A renormalized lower bound for the spin-½ XXZ chain

Each site n ∈ ℤ has a spin Sₙ of length ½ (ħ = 1), and

H = Σₙ [SˣₙSˣₙ₊₁ + SʸₙSʸₙ₊₁ + 0.5 SᶻₙSᶻₙ₊₁].

Bound the ground-state energy per site, e, by consistent marginals that a matrix-product tensor compresses.

Bounds are rounded outwards (lower ones down, upper ones up). Gaps come from the printed numbers.

Turning every second spin by π about y makes the summand −SˣₙSˣₙ₊₁ + SʸₙSʸₙ₊₁ − 0.5 SᶻₙSᶻₙ₊₁, and all below is in that frame. Take the matrix-product state with A(↑) = [[5, −3], [−3, −1]] and A(↓) = [[5, 3], [3, −1]]. On the entries 11, 12, 22 of a symmetric M, its transfer map M → ΣAMAᵀ is [[50, 0, 18], [0, 8, 0], [18, 0, 2]], with leading eigenvalue 56. Contracting with the fixed point [[0.750, 0], [0, 0.250]] (shown rounded) on both sides gives ⟨SˣₙSˣₙ₊₁⟩ = 0.1605, ⟨SʸₙSʸₙ₊₁⟩ = −0.1469 and ⟨SᶻₙSᶻₙ₊₁⟩ = 0.1125, so e ≤ −0.3636. Bond dimension χ = 48 gives e ≤ −0.37499. The best product state found has −0.25000, which puts the correlation energy at about 0.12499. Gaps to −0.37499, in brackets below, are fractions of that.

Minimizing the energy over density matrices of a window whose left and right marginals agree gives e ≥ −0.62501 on 2 sites (200%), −0.422 on 3 (38%), −0.422 on 4 (38%), −0.395 on 5 (16%), −0.395 on 6 (16%), −0.386 on 7 (8.8%) and −0.386 on 8 (8.8%), the last in 11 s.

Beyond six sites, keep only ω = (1⊗W⊗1)ρ(1⊗W⊗1)ᵀ, of side 4χ², where W sends the inner spins to the product of their matrices: ↑↑ → [[34, −12], [−12, 10]], ↑↓ → [[16, 18], [−18, −8]], ↓↑ → [[16, −18], [18, −8]], ↓↓ → [[34, 12], [12, 10]], and so on. If R and L multiply in one more spin's matrix on the right and on the left, the next length's ω′ ⪰ 0 has tr_right ω′ = (1⊗R)ω(1⊗R)ᵀ and tr_left ω′ = (L⊗1)ω(L⊗1)ᵀ. The state is also averaged over the rotation by π about z and the rotation by π about x, which the six-site ρ must respect. The true state meets all these conditions whatever the tensor, so each entry below is a lower bound on e. A column ends when it stalls, closes the gap or reaches a preset length.

sites | side of ρ | the tensor above | a χ = 3 tensor with energy −0.3709 | a χ = 4 tensor with energy −0.3735
8 | 256 | −0.386 (8.8%), 0.08 s | −0.386 (8.8%), 0.2 s | −0.386 (8.8%), 2 s
12 | 4096 | −0.3824 (5.9%), 0.1 s | −0.3800 (4.0%), 0.8 s | −0.3798 (3.8%), 11 s
16 | 65536 | −0.3820 (5.6%), 0.2 s | −0.3783 (2.6%), 1 s | −0.3778 (2.2%), 19 s
24 | 2²⁴ | −0.3820 (5.6%), 0.3 s | −0.3775 (2.0%), 3 s | −0.3765 (1.2%), 30 s
32 | 2³² | not run | −0.3774 (1.9%), 4 s | not run

Compression leaves a gap of 0.00151 at best in this table, 7.3 times smaller than the 0.01101 of eight full sites. A random χ = 2 tensor gives −0.3820 (5.6%) on 12 sites, which beats the tensor above there. Altogether −0.3765 ≤ e ≤ −0.37499. The lower bound comes from the table's entry for 24 sites and χ = 4, and the upper from the state with χ = 48, by separate certificates that are not printed.

uncertified mean, in the turned frame | optimum on 24 sites, χ = 4 | a trial state of large χ
SˣₙSˣₙ₊₁ | 0.1570 | 0.1563
SʸₙSʸₙ₊₁ | −0.1566 | −0.1562
SᶻₙSᶻₙ₊₁ | 0.1257 | 0.1250